A strict-correlation bound on the ground state of three electrons hopping on 10 sites of a square lattice

A finite lattice model has three spin-polarized electrons, at most one per site. The sites are A (0,0), B (1,0), C (0,1), D (1,1), E (2,1), F (0,2), G (1,2), H (2,2), J (1,3), K (2,3):

  A B
  C D E
  F G H
    J K

The Coulomb pair energy 60/r is rounded to w = 60, 42, 30, 27, 21, 20, 19, 17 at squared distances r² = 1, 2, 4, 5, 8, 9, 10, 13. An attraction −w to each of A and E (−90 on the site itself) gives the rounded site energies v = A −117, B −102, C −90, D −102, E −117, F −57, G −69, H −81, J −46, K −47. With n_i counting the particles on site i, the Hamiltonian is Ĥ = T + Σ v_i n_i + W, where W is the total repulsion and T hops with amplitude −t = −10 along the bonds AB, AC, BD, CD, CF, DE, DG, EH, FG, GH, GJ, HK, JK. E₀ is its lowest eigenvalue.

Bounds are rounded outwards (lower ones down, upper ones up). Gaps come from the printed numbers.

The pair energies are
   B  C  D  E  F  G  H  J  K
A 60 60 42 27 30 27 21 19 17
B    42 60 42 27 30 27 20 19
C       60 30 60 42 27 27 21
D          60 42 60 42 30 27
E             27 42 60 27 30
F                60 30 42 27
G                   60 60 42
H                      42 60
J                         60

Upper bounds. Without hopping, a best configuration (list of occupied sites) is ABE, with repulsion 60 + 27 + 42 = 129 and site energy −336, so E₀ ≤ −207. A trial vector from diagonalizing 120 states gives E₀ ≤ −239.55, with ⟨n⟩ = A 0.89, B 0.08, C 0.11, D 0.12, E 0.94, F 0.14, G 0.33, H 0.14, J 0.17, K 0.11 (rounding makes them total 3.03). Gaps are relative to the 32.55 that hopping gains.

Lower bounds. For any potential u, Ĥ = (T + Σ (v_i + u_i) n_i) + (W − Σ u_i n_i). The first part describes free fermions, and is at least the sum of its lowest filled levels, which are rounded down here. The second is classical, and is at least its minimum over the 120 configurations.
1. Take u = 0. The filled levels sum to −128.96 − 122.59 − 105.83 = −357.38. The classical minimum is 73, at AEJ (tied with BFK). So E₀ ≥ −284.38 (gap 138%).
2. Take u = −v, which leaves bare hopping. The filled levels sum to −28.33 − 18.33 − 10.00 = −56.66. The classical minimum is 129 − 336 = −207, at ABE (tied with ACE, ADE, AEF, AEG, AEH, AEJ and AEK). So E₀ ≥ −263.66 (gap 74%).
3. Take the mean field of the trial occupations, Σ_{j≠i} w_ij ⟨n_j⟩, rounded and shifted: u = (0, 65, 62, 82, 9, 37, 46, 60, 26, 24). The filled levels sum to −119.39 − 110.33 − 46.77 = −276.49. The classical minimum is 96 − 187 = −91, at BCH. So E₀ ≥ −367.49 (gap 393%).
4. Maximize over u, which is Kohn–Sham theory with the strictly correlated functional, and round: u = (30, 35.5, 35.5, 51, 45.5, 11, 23, 26.5, 0, 1). The filled levels sum to −94.59 − 82.18 − 66.68 = −243.45. The classical minimum is 105 − 107.5 = −2.5, at ADH (tied with AEF, AEG, AEJ, AEK and BCE). So E₀ ≥ −245.95 (gap 20%).

Before u is rounded, mixtures of the free ground states and of the classical minima share one density, A 0.83, B 0.17, C 0.17, D 0.19, E 0.81, F 0.15, G 0.29, H 0.19, J 0.12, K 0.07 (uncertified; rounding makes them total 2.99). The gap of 6.40 has two sources: the trial vector lies 1.87 above step 4's sum of levels and 4.53 above its classical minimum. Eight of the vector's likeliest configurations are
configuration | repulsion W | Σu | W − Σu above its minimum | probability
AEG | 27 + 27 + 42 = 96 | 98.5 | 0 | 0.276
AEJ | 27 + 19 + 27 = 73 | 75.5 | 0 | 0.130
AEF | 27 + 30 + 27 = 84 | 86.5 | 0 | 0.108
AEH | 27 + 21 + 60 = 108 | 102 | 8.5 | 0.093
AEK | 27 + 17 + 30 = 74 | 76.5 | 0 | 0.085
ADE | 42 + 27 + 60 = 129 | 126.5 | 5 | 0.077
ACE | 60 + 27 + 30 = 117 | 111 | 8.5 | 0.057
BEG | 42 + 30 + 42 = 114 | 104 | 12.5 | 0.021

Changing the hopping, with u optimized anew and each gap relative to that hopping's gain:
t | E₀ ≥, with u = 0 | E₀ ≥, best u | E₀ ≤ | gap
1 | −264.2 | −209.770 | −209.591 | 6.9%
3 | −267.5 | −216.66 | −215.25 | 17%
10 | −284.4 | −245.95 | −239.55 | 20%
30 | −367.0 | −343.94 | −332.98 | 8.7%
100 | −751.2 | −727.98 | −714.20 | 2.7%